Building a superpotential for an ion with a frozen exponential core, one function at a time

In the continuum in three dimensions, H = −½∇² + V(r) in atomic units, with V(r) = −3/r − 2(1/r + 6)e^(−12r). Bound the lowest level E with ℓ = 2 and with ℓ = 4 by factorizing H. Errors are relative to the binding energy.

Bounds are rounded outwards (lower ones down, upper ones up). Errors come from the printed numbers, unless stated otherwise.

For ℓ = 2 and any φ(r), let A = d/dr − 3/r + φ. On reduced radial functions H = ½A†A + L, where L = V + ½(φ′ + 6φ/r − φ²), so E ≥ inf L (Barta), as A†A ≥ 0. If the solution of Au = 0 has a finite norm and energy, it gives the upper bound ⟨L⟩. Maximizing inf L is a convex problem. Of 27 candidate terms, each step adds the one that does best and can be rounded and proved in interval arithmetic, with near ties going to the shorter formula. A few of the others, picked by rank, are compared with it, using unrounded and uncertified optima. The tables give each step's bounds, L at a few radii, and the time to round and prove the lower bound. Errors are measured from the middle of the node count's interval.

1. Alone, 1/(5 + r) leaves an error of 14%. Using 1/√r instead would make it 1.4 times as large, and using e^(−0.1r) instead would make it 1.5 times as large. With φ = 8.4/(5 + r), L = −3/r + 25.2/(r(5 + r)) − 39.48/(5 + r)² − 2e^(−12r)/r − 12e^(−12r) ≥ −0.568, tightest at r ≈ 2.9. Here u = r³ (5 + r)^(−8.4).
2. Adding r e^(−r) removes 78% of the error. That gain would be 94% as large with r/(1 + r²), 4.2% with 1/r and 1.3% with 1/(10 + r). With φ = 9.5/(5 + r) − 1.3r e^(−r), L = −3/r + 28.5/(r(5 + r)) − 49.875/(5 + r)² − 4.55e^(−r) + 0.65r e^(−r) + 12.35r e^(−r)/(5 + r) − 0.845r²e^(−2r) − 2e^(−12r)/r − 12e^(−12r) ≥ −0.515, tightest at r ≈ 1.5 and 3.7. Here u = r³ (5 + r)^(−19/2) exp(−1.3e^(−r) − 1.3r e^(−r)).
3. Adding e^(−0.2r) removes 43% of the error. That gain would be 91% as large with r/√(100 + r²), 60% with a constant and under 1% with 1/r. With φ = 14/(5 + r) − 0.86r e^(−r) − 1.13e^(−0.2r), φ′ = −14/(5 + r)² + 0.86(r − 1)e^(−r) + 0.226e^(−0.2r) and L ≥ −0.5085, tightest at r ≈ 3.9.
4. Adding r/(1 + r²) removes 84% of the error. That gain would be 68% as large with r e^(−0.25r²). With φ = 20.6/(5 + r) + 0.23r e^(−r) − 2.35e^(−0.2r) − 1.053r/(1 + r²), φ′ = −20.6/(5 + r)² + 0.23(1 − r)e^(−r) + 0.47e^(−0.2r) + 1.053(1 + r)(r − 1)/(1 + r²)² and L ≥ −0.5014, tightest at r ≈ 1.6, 3.0 and 5.4.

A validated node count gives −0.5000205 < E < −0.5000204.
step | lower | error | upper | error | L(1) | L(2.2) | L(3.3) | L(4.8) | L(8) | time
1 | −0.568 | 14% | −0.480 | 4.0% | 0.103 | −0.534 | −0.562 | −0.500 | −0.366 | 10 ms
2 | −0.515 | 3.0% | −0.4956 | 0.88% | −0.427 | −0.504 | −0.513 | −0.502 | −0.393 | 30 ms
3 | −0.5085 | 1.7% | −0.49915 | 0.17% | −0.4226 | −0.5025 | −0.5066 | −0.5026 | −0.4334 | 40 ms
4 | −0.5014 | 0.28% | −0.499953 | 0.013% | −0.4612 | −0.5008 | −0.5013 | −0.5012 | −0.4943 | 0.1 s

Refitting without one term multiplies the final unrounded error by 19 (1/(5 + r)), 1.5 (r e^(−r)), 11 (e^(−0.2r)) and 6.3 (r/(1 + r²)). At step 4 the dual optimum (uncertified), the lowest-energy distribution that these terms can't rule out, puts probabilities 0.153, 0.551 and 0.296 at r ≈ 1.59, 3.00 and 5.36. Its ⟨r⟩ ≈ 3.48 and ⟨V⟩ ≈ −1.01 compare with the true 3.50 and −1.00.

For ℓ = 4, L = V + ½(φ′ + 10φ/r − φ²).

1. Alone, 1/(10 + r) leaves an error of 9.4%. Using e^(−0.05r) instead would make it 1.1 times as large, and using 1/√r instead would make it 1.2 times as large. With φ = 11/(10 + r), L = −3/r + 55/(r(10 + r)) − 66/(10 + r)² − 2e^(−12r)/r − 12e^(−12r) ≥ −0.197, tightest at r ≈ 7.9. Here u = r⁵ (10 + r)⁻¹¹.
2. Adding r e^(−0.04r²) removes 63% of the error. That gain would be 97% as large with r/(4 + r²). With φ = 11.6/(10 + r) − 0.09r e^(−0.04r²), L = −3/r − 0.495e^(−0.04r²) + 0.0036r²e^(−0.04r²) + 58/(r(10 + r)) − 0.00405r²e^(−0.08r²) + 1.044r e^(−0.04r²)/(10 + r) − 73.08/(10 + r)² − 2e^(−12r)/r − 12e^(−12r) ≥ −0.1863, tightest at r ≈ 4.9 and 9.5. Here u = r⁵ (10 + r)^(−11.6) exp(−1.125e^(−0.04r²)).
3. Adding e^(−0.1r) removes 44% of the error. That gain would be 99% as large with r e^(−0.01r²). With φ = 17/(10 + r) − 0.055r e^(−0.04r²) − 0.7e^(−0.1r), φ′ = −17/(10 + r)² + 0.0022(2r² − 25)e^(−0.04r²) + 0.07e^(−0.1r) and L ≥ −0.1835, tightest at r ≈ 4.9 and 9.7.

A validated node count gives −0.180001 < E < −0.179999.
step | lower | error | upper | error | L(4) | L(6.4) | L(8.9) | L(12) | L(20) | time
1 | −0.197 | 9.4% | −0.1721 | 4.4% | −0.105 | −0.190 | −0.195 | −0.178 | −0.132 | 10 ms
2 | −0.1863 | 3.5% | −0.1760 | 2.2% | −0.1785 | −0.1825 | −0.1856 | −0.1794 | −0.1345 | 30 ms
3 | −0.1835 | 1.9% | −0.17931 | 0.38% | −0.1774 | −0.1811 | −0.1830 | −0.1795 | −0.1481 | 50 ms

At step 2 the dual optimum (uncertified), the lowest-energy distribution that these terms can't rule out, puts probabilities 0.13 and 0.87 at r ≈ 4.8 and 9.6. Its ⟨r⟩ ≈ 8.98 and ⟨V⟩ ≈ −0.353 compare with the true 9.17 and −0.360.

These factorizations alone put the excitation energy between 0.3164 and 0.3221.